Band bottom of a hexagonal array of quantum dots with space group P6̄m2

A particle in the infinite continuum has H = −∇²/(4π²) + V. The cell is spanned by two unit vectors 120° apart and a perpendicular one of length 1. With centres in fractional coordinates, V = −10 in balls of radius 0.24 centred at (1/3, 2/3, 1/4) and (1/3, 2/3, 3/4); V = −10 in a ball of radius 0.12 centred at (0, 0, 0); and V = 0 elsewhere. Bound its least energy E₀.

Bounds are rounded outwards (lower ones down, upper ones up), and each term in a sum's upper bound is rounded up. Percentage widths come from the printed numbers.

The balls fill f = 2×(4π/3)×0.24³/(√3/2) ≈ 0.1337 and (4π/3)×0.12³/(√3/2) ≈ 0.008358 of the cell. So ⟨V⟩ ≈ −1.421, its variance is σ² ≈ 12.19, and −10 ≤ E₀ ≤ −1.42. Wave vectors are listed in the reciprocal basis, so exp(2πi G·r) is periodic for integers G = (h, j, l), and |G|² = (4/3)[h² + hj + j² + 0.75l²]. The ground state is periodic, and every wave but the constant has kinetic energy t = |G|² ≥ 1. Temple's bound fails, since 1 − 10 doesn't exceed ⟨V⟩. Capping all those t at 1 lowers H to 1 + V minus the projector on the constant. So E is a lower bound if 1 + V − E is positive, with harmonic mean at least 1. At E = −9.16 that mean is 1/(0.1337/0.16 + 0.008358/0.16 + 0.857942/10.16) ≈ 1.028.

The Fourier coefficients are V(G) = Σ V f F S, where F = 3(sin x − x cos x)/x³ at x = 2π|G| × radius, and S is the mean of exp(−2πi G·r) over the centres. Let w sum |V(G)|² over a set of equivalent G, so that by Parseval the w total σ². Off the constant, H ≥ t − 10, so by the Schur complement any E below −9 with Σ w/(t − 10 − E) ≤ ⟨V⟩ − E is a lower bound. Try E = −9.48, with F and w calculated from unrounded values:

G | count | t | x | F | S | w | w/(t − 0.52) ≤
(0, 0, 1) | 2 | 1 | 1.51, 0.75 | 0.790, 0.944 | 0, 1 | 0.01246 | 0.026
(1, 0, 0) | 6 | 4/3 | 1.74, 0.87 | 0.728, 0.926 | −0.5 − 0.866i, 1 | 5.2683 | 6.478
(1, 0, 1) | 12 | 7/3 | 2.30, 1.15 | 0.561, 0.873 | 0, 1 | 0.06396 | 0.036
(1, 1, 0) | 6 | 4 | 3.02, 1.51 | 0.341, 0.790 | 1, 1 | 1.6347 | 0.470
(0, 0, 2) | 2 | 4 | 3.02, 1.51 | 0.341, 0.790 | −1, 1 | 0.3040 | 0.088
(1, 1, 1) | 12 | 5 | 3.37, 1.69 | 0.239, 0.743 | 0, 1 | 0.04629 | 0.011
(2, 0, 0) | 6 | 16/3 | 3.48, 1.74 | 0.209, 0.728 | −0.5 + 0.866i, 1 | 0.3904 | 0.082
(1, 0, 2) | 12 | 16/3 | 3.48, 1.74 | 0.209, 0.728 | 0.5 + 0.866i, 1 | 1.1896 | 0.248

The remaining 3.28, or 27% of σ², has t ≥ 19/3 and adds at most 0.565. The total, 8.004, is under ⟨V⟩ − E ≥ 8.059, so E₀ ≥ −9.48, which is worse than −9.16.

Now keep all waves below t = Λ, and write [g] for a function's matrix in them. Schur's bound subtracts ([V²] − [V]²)/(Λ − 10 − E) from [V]. Capping the kinetic energy at Λ replaces [V] by [1/(Λ + V − E)]⁻¹ − Λ + E, since a positive g is at least [1/g]⁻¹. Either way, E is a lower bound if t plus that matrix has no eigenvalue below E.

waves | Λ | Ritz (upper) | Schur | capped | width/(⟨V⟩ − E₀) | time
1 | 1 | −1.42 | −10.37 | −9.16 | 133% | 5 ms
21 | 4 | −5.32 | −10.37 | −7.94 | 45% | 10 ms
59 | 19/3 | −6.92 | −8.64 | −7.64 | 12% | 20 ms
145 | 12 | −7.16 | −7.60 | −7.43 | 4.6% | 0.1 s
405 | 25 | −7.216 | −7.336 | −7.309 | 1.6% | 0.9 s
1057 | 44 | −7.232 | −7.281 | −7.274 | 0.72% | 17 s

So −7.274 ≤ E₀ ≤ −7.232. The table's percentages take ⟨V⟩ − E₀ as 5.811. From 145 waves on, the width falls about as Λ^−1.4. The Ritz state has kinetic energy 2.0, and 93% and 0.00025% of its weight in the two sets of balls, which fill 13% and 0.84%.

Second-order perturbation theory has Σw/t ≈ 0.0125 + 3.9512 + 0.0274 + 0.4087 + 0.0760 + 0.0093 + 0.0732 + 0.2231, plus at most 0.518. Its energy, in [−6.73, −6.20], is provably too high.

At other strengths:

V scaled by | ⟨V⟩ | capped, one wave | E₀ from 405 waves
−1 | 1.42 | 0.13 | [0.313, 0.326]
0.25 | −0.36 | −1.71 | [−0.915, −0.903]
1 | −1.42 | −9.16 | [−7.309, −7.216]
4 | −5.68 | −39.15 | [−36.69, −36.33]